Weighted clusters for the spin-1/2 ring-exchange model on the triangle-decorated martini lattice, J = (1, 1, 1, 1, 1), K = 0.1

Spins 1/2 sit on the infinite martini lattice with an extra site joined to both ends of every bond. Its 2D cell has ten sites (A1 to A3, B, C1 to C3, D1 to D3), and B(0,−1) is B shifted by (0,−1) cells. Each cell's 18 bonds form five symmetry classes:
class 1, J₁ = 1: A1–A2, A1–A3, A2–A3 (original bonds, making triangles)
class 2, J₂ = 1: A1–C1, A1–C3, A2–C1, A2–C2, A3–C2, A3–C3 (making hexagons)
class 3, J₃ = 1: A1–B(0,−1), A2–B, A3–B(−1,0) (original bonds, making three-arm stars)
class 4, J₄ = 1: A1–D3(0,−1), A2–D1, A3–D2 (making dimers)
class 5, J₅ = 1: B–D1, B–D2(1,0), B–D3 (making three-arm stars)
H = Σ J Sᵢ·Sⱼ + K Σ R counts each bond once, with K = 0.1 and ħ = 1. Each cell has a term R on the rings A1–A2–A3–C3, A1–A2–C2–A3 and A1–A3–A2–C1. It is the cyclic permutation of the four spins plus its inverse. Bound the ground-state energy per site, e.

Bounds are rounded outwards (lower ones down, upper ones up). Unless stated otherwise, gaps and percentages come from the printed numbers.

Let c₁, c₂, c₃, c₄, c₅ be the means of ⟨S·S⟩ over each class and r that of ⟨R⟩ over the rings. Then e = 0.3 c₁ + 0.6 c₂ + 0.3 c₃ + 0.3 c₄ + 0.3 c₅ + 0.03 r. One bond has S·S = −3/4, 1/4 at total spin 0, 1, with levels −0.75, 0.25. R lies between −2 and 2. Term by term, e ≥ −(9/5) × 0.75 − (3/10) × 0.2 = −1.4100.

Any state bounds e from above. These repeat a unit along the given cell vectors, perhaps with commuting or disjoint gates on top, so that interval arithmetic can evaluate them on the infinite lattice.
optimized unit | repeated by | e ≤
20 unentangled spins | (1,0) (1,−2) | −0.2246
one 10-site cluster | (1,0) (0,1) | −0.4123
one 10-site cluster joined by one 4-site gate | (1,0) (0,1) | −0.4232

For Anderson's cluster bound, spread one cell's total couplings, 3 for c₁, 6 for c₂, 3 for c₃, 3 for c₄, 3 for c₅ and 0.3 for r, over the matching terms in a cluster, to make an operator W. Averaged over its symmetry copies, ⟨W⟩ = 10e in the ground state, so e ≥ λ/10 for its lowest eigenvalue λ. The weights can be tuned, and other terms added with weights that cancel over equivalent places, since neither changes that average. These are five of 35 clusters tried with tuned weights, each the best trade-off of bound and simplicity in its size range, except IV, picked as a weaker contrast:
I, a class-2 bond with its five neighbours and one further site: A1, C1, A2, A3, C3, D3(0,−1), B(0,−1), D2(1,−1)
II, A1 with its six neighbours and three further sites: A1, B(0,−1), D3(0,−1), A2, A3, C2, C1, C3, D1(0,−1), D2(1,−1)
III, A1 with its six neighbours and five further sites: A1, B(0,−1), D3(0,−1), A2, A3, C2, C1, C3, A2(0,−1), A3(1,−1), D1(0,−1), D2(1,−1)
IV, a class-1 triangle with its nine neighbours: A1, A2, A3, C1, C2, C3, D1, D2, D3(0,−1), B, B(−1,0), B(0,−1)
V, a class-3 bond with eight of its nine neighbours and four further sites: A1, B(0,−1), A2(0,−1), A3(1,−1), D1(0,−1), D2(1,−1), A2, A3, C1, C3, C2(0,−1), C2(1,−1), A3(0,−1), A2(1,−1)

The table has certified lower bounds on e, with the number of free weights in brackets. The gap is from a row's best bound to the best trial state's energy, relative to 0.4307, that state's depth below the infinite-temperature energy 0.0075.
cluster | sites | bonds by class | equal weights | tuned weights | added pair terms | added four-site terms | gap | seconds
I | 8 | 3+4+1+1+2 | −0.6094 | −0.4596 (7) | −0.4596 (12) | −0.4594 (61) | 8.4% | 0.2
II | 10 | 3+6+1+1+3 | −0.5654 | −0.4460 (5) | −0.4419 (8) | −0.4394 (24) | 3.8% | 1
III | 12 | 3+6+3+3+3 | −0.4942 | −0.4372 (7) | −0.4348 (13) | not run | 2.7% | 0.8
IV | 12 | 3+6+3+3+3 | −0.4942 | none free | none free | none free | 16% | 0.1
V | 14 | 5+8+3+2+2 | −0.5635 | −0.4938 (6) | −0.4935 (17) | not run | 16% | 3
On III, tuned weights close 80% of the gap from −0.4942 and added pair terms 3.4%. The 12 sites of III beat the 14 of V by 0.0587.

Number the sites of III from 1 to 12. Each row's terms share its weight evenly.
for | terms | equal weight | mean in a ground state of that W | tuned weight
c₁ | 1–4, 1–5 | 2 | 0.112 | 2.26
c₁ | 4–5 | 1 | 0.112 | 0.74
c₂ | 1–7, 1–8 | 2 | −0.427 | 4.51
c₂ | 4–6, 5–6 | 2 | −0.427 | 0.5
c₂ | 4–7, 5–8 | 2 | −0.427 | 0.99
c₃ | 1–2 | 1 | 0.000 | 2.06
c₃ | 2–9, 2–10 | 2 | 0.000 | 0.94
c₄ | 1–3 | 1 | 0.000 | 2.49
c₄ | 9–11, 10–12 | 2 | −0.750 | 0.51
c₅ | 2–3 | 1 | −0.750 | 1.54
c₅ | 2–11, 2–12 | 2 | 0.000 | 1.46
r | 1–4–6–5 | 0.1 | −1.539 | −0.04
r | 1–4–5–8, 1–5–4–7 | 0.2 | −1.539 | 0.34
Equal weights let c₅ be −0.750 on 2–3 but 0.000 on the equivalent 2–11. Tuning gives these two terms the weights 1.5 and 0.73, and both means become −0.351 in a mixture of the tuned W's lowest states. For total Sᶻ = 0, 1, 2, 3, 4, W's lowest levels are −4.3721, −4.3721, −4.3721, −4.3369, −3.9163, and no other sector goes below the least of them. With these rounded weights, interval Cholesky factorization proves W ≥ −4.3722, so e ≥ −0.4373. The table's −0.4372 comes from a separate certificate, with the weights tuned to seven decimals.

That optimum still tells apart operators that the lattice makes equivalent. Added terms equalize the sets (a) and (b) in turn, each the best of up to four tried, using three of the six further free weights.
set | added terms | mean just before its turn | weight
(a) | S·S on 1–6 | −0.011 | 0.41
(a) | S·S on 4–8, 5–7 | −0.106 | −0.41
(b) | S·S on 1–11, 1–12 | −0.007 | 0.064
(b) | S·S on 3–9, 3–10 | −0.008 | −0.044
(b) | S·S on 9–12, 10–11 | −0.210 | −0.02
The 13 earlier weights are now 2.552, 0.448, 4.673, 0.225, 1.102, 2.096, 0.904, 2.478, 0.522, 1.542, 1.458, 0.036, 0.264. With this rounding, W ≥ −4.3485, so e ≥ −0.4349, a gain of 0.0024. With unrounded weights, the two steps bring 86% and 14% of the gain. The table's −0.4348 comes from a separate certificate, with all 13 free weights tuned to seven decimals.

The best lower bound is the table's entry for III with added pair terms, whose certificate isn't printed. So −0.4348 ≤ e ≤ −0.4232, which is 0.1986 to 0.2102 below the unentangled state's −0.2246. Diagonalizing 20 sites with periods (1,0) (1,−2) gives an uncertified −0.4289.
uncertified mean | optimum of cluster III | best trial state | difference × coefficient in e
c₁ | 0.0761 | 0.0853 | 0.0028
c₂ | −0.3824 | −0.3916 | −0.0055
c₃ | −0.0182 | 0.0346 | 0.0158
c₄ | −0.2713 | −0.2495 | 0.0065
c₅ | −0.3508 | −0.3802 | −0.0088
r | −1.2000 | −1.1793 | 0.0006
The last column adds up to 0.0114, which differs from cluster III's gap of 0.0116 owing to rounding.

Retuning cluster III, without added terms, at other values of K gives these bounds, beside some of its uncertified means:
K | e ≥ | r
−0.5 | −0.5251 | 0.93
−0.3 | −0.4703 | 0.89
−0.1 | −0.4202 | 0.76
0.3 | −0.5224 | −1.59
0.5 | −0.6231 | −1.75
0.9 | −0.8423 | −1.88
Used as a trial state at another K, the original ground state has energy e + (0.3 r)(K − 0.1), which can't be below that row's bound. Since e ≤ −0.4232, K = 0.3 gives r ≥ (−0.5224 + 0.4232)/0.06 ≥ −1.654 and K = −0.1 gives r ≤ (−0.4202 + 0.4232)/(−0.06) ≤ −0.050.